Stability against breakup of a biexciton with hole mass 8 and electron mass 1 in a plane

Four point charges move in a continuous plane, with H = Σ pᵢ²/2mᵢ + Σᵢ<ⱼ qᵢqⱼ/rᵢⱼ and ħ = 1. Particles 1 to 4 have charges +1, +1, −1, −1 and masses 8, 8, 1, 1. E is the bottom of the spectrum, at zero total momentum, with identical particles symmetric in space. Labels such as 13 name groups of particles. Is there a bound state, and by how much?

All bounds are rounded outwards (lower ones down, upper ones up), with T and the required −V rounded up. Percentages come from the printed numbers and, except the first trial function's, are rounded down.

By the HVZ theorem the continuum starts at the lowest breakup into two fragments. A trial energy proves binding only against lower bounds on those. A fragment with no attraction counts as 0, and a pair with attraction −g/r and ν = 1/mᵢ + 1/mⱼ has −2g²/ν. Triples are bounded below by a verified local energy (Barta) or by their pairs. Upper bounds come from Gaussians or from their own breakups. Rounded outwards:
13, 14, 23, 24: g = 1, ν = 1.125, energy [−1.7778, −1.7777]
123, 124: [−2.1492, −2.1384], at least 20% below its pair 13
134, 234: [−1.9989, −1.9833], at least 11% below its pair 13

The breakups, up to symmetry, are:
fragments | their charges | energy
13 + 24 | 0, 0 | [−3.5556, −3.5554]
123 + 4 | +1, −1 | [−2.1492, −2.1384]
134 + 2 | −1, +1 | [−1.9989, −1.9833]
12 + 34 | +2, −2 | 0
The lowest is 13 + 24.

A first trial function is exp(−Σ aᵢⱼrᵢⱼ²), with a₁₃ = a₁₄ = a₂₃ = a₂₄ = 0.53 and the rest zero. Its kinetic energy is Σaν ≈ (4 × 0.53 × 1.125) ≈ 2.39. Each ⟨1/r⟩ is √(2π/Ω), where Ω is the pair's resistance in a network of conductances aᵢⱼ: Ω₁₂ = 1.887, Ω₁₃ = Ω₁₄ = Ω₂₃ = Ω₂₄ = 1.415, Ω₃₄ = 1.887. The potential energy is 1.825 − 4 × 2.107 + 1.825 ≈ −4.78. The total, about −2.39, is 33% short of −3.5556.

Sums of such Gaussians, symmetrized and with every aᵢⱼ locally optimized as a random search adds terms, under a growing cap on their widths, give in ball arithmetic the upper bounds U. Margins are relative, and rounded down.
Gaussians | U | margin below −3.5556 | seconds
1 | −3.28 | −7.76% | 0.03
3 | −3.86 | 8.56% | 0.09
8 | −4.05 | 13.9% | 0.3
20 | −4.0918 | 15.0% | 1.2
60 | −4.0983 | 15.2% | 3.1
200 | −4.0987 | 15.2% | 12

U first passes −3.5556 with three Gaussians. The system is bound, by at least 0.543. A separate splitting of H into triples gives E ≥ −5.038, so the binding energy is at most 1.49.

In the last trial state (⟨1/r⟩ is rounded so as to raise the energy, and ⟨r⟩ is uncertified):
pairs | qᵢqⱼ | ⟨1/r⟩ | ⟨r⟩ | ⟨r⟩ of the pair alone
12 | +1 | 1.7653 | 0.743 | –
13, 14, 23, 24 | −1 | 2.9119 | 0.676 | 0.563
34 | +1 | 1.6854 | 0.931 | –
Its potential energy is thus V ≤ −8.1969, and its kinetic energy is found to be T ≤ 2.4783/m₁ + 2.4783/m₂ + 1.7396/m₃ + 1.7396/m₄. For other masses the same state, best dilated, gives E ≤ −V²/(4T). That proves binding if it's below each breakup whose fragments don't have opposite charges, since a 1/r tail binds any that do. For example:
change | T | E ≤ | those breakups ≥ | verdict
m₁ × 0.8 | 4.1763 | −4.022 | −3.508 (13 + 24) | bound
m₁ × 1.25 | 4.0369 | −4.160 | −3.596 (13 + 24) | bound
m₃ × 0.8 | 4.5337 | −3.704 | −3.233 (13 + 24) | bound
m₃ × 1.25 | 3.7509 | −4.478 | −3.940 (13 + 24) | bound
m₁ and m₂ × 0.8 | 4.2537 | −3.948 | −3.460 (13 + 24) | bound
m₁ and m₂ × 1.25 | 3.9749 | −4.225 | −3.637 (13 + 24) | bound
m₃ and m₄ × 0.8 | 4.9686 | −3.380 | −2.910 (13 + 24) | bound
m₃ and m₄ × 1.25 | 3.4030 | −4.936 | −4.325 (13 + 24) | bound
At the original masses it's enough that −V ≥ 7.6352 > √(4 × 4.0988 × 3.5556). The repulsions add up to at most 3.451 and can only raise thresholds, so they could all be 16% stronger.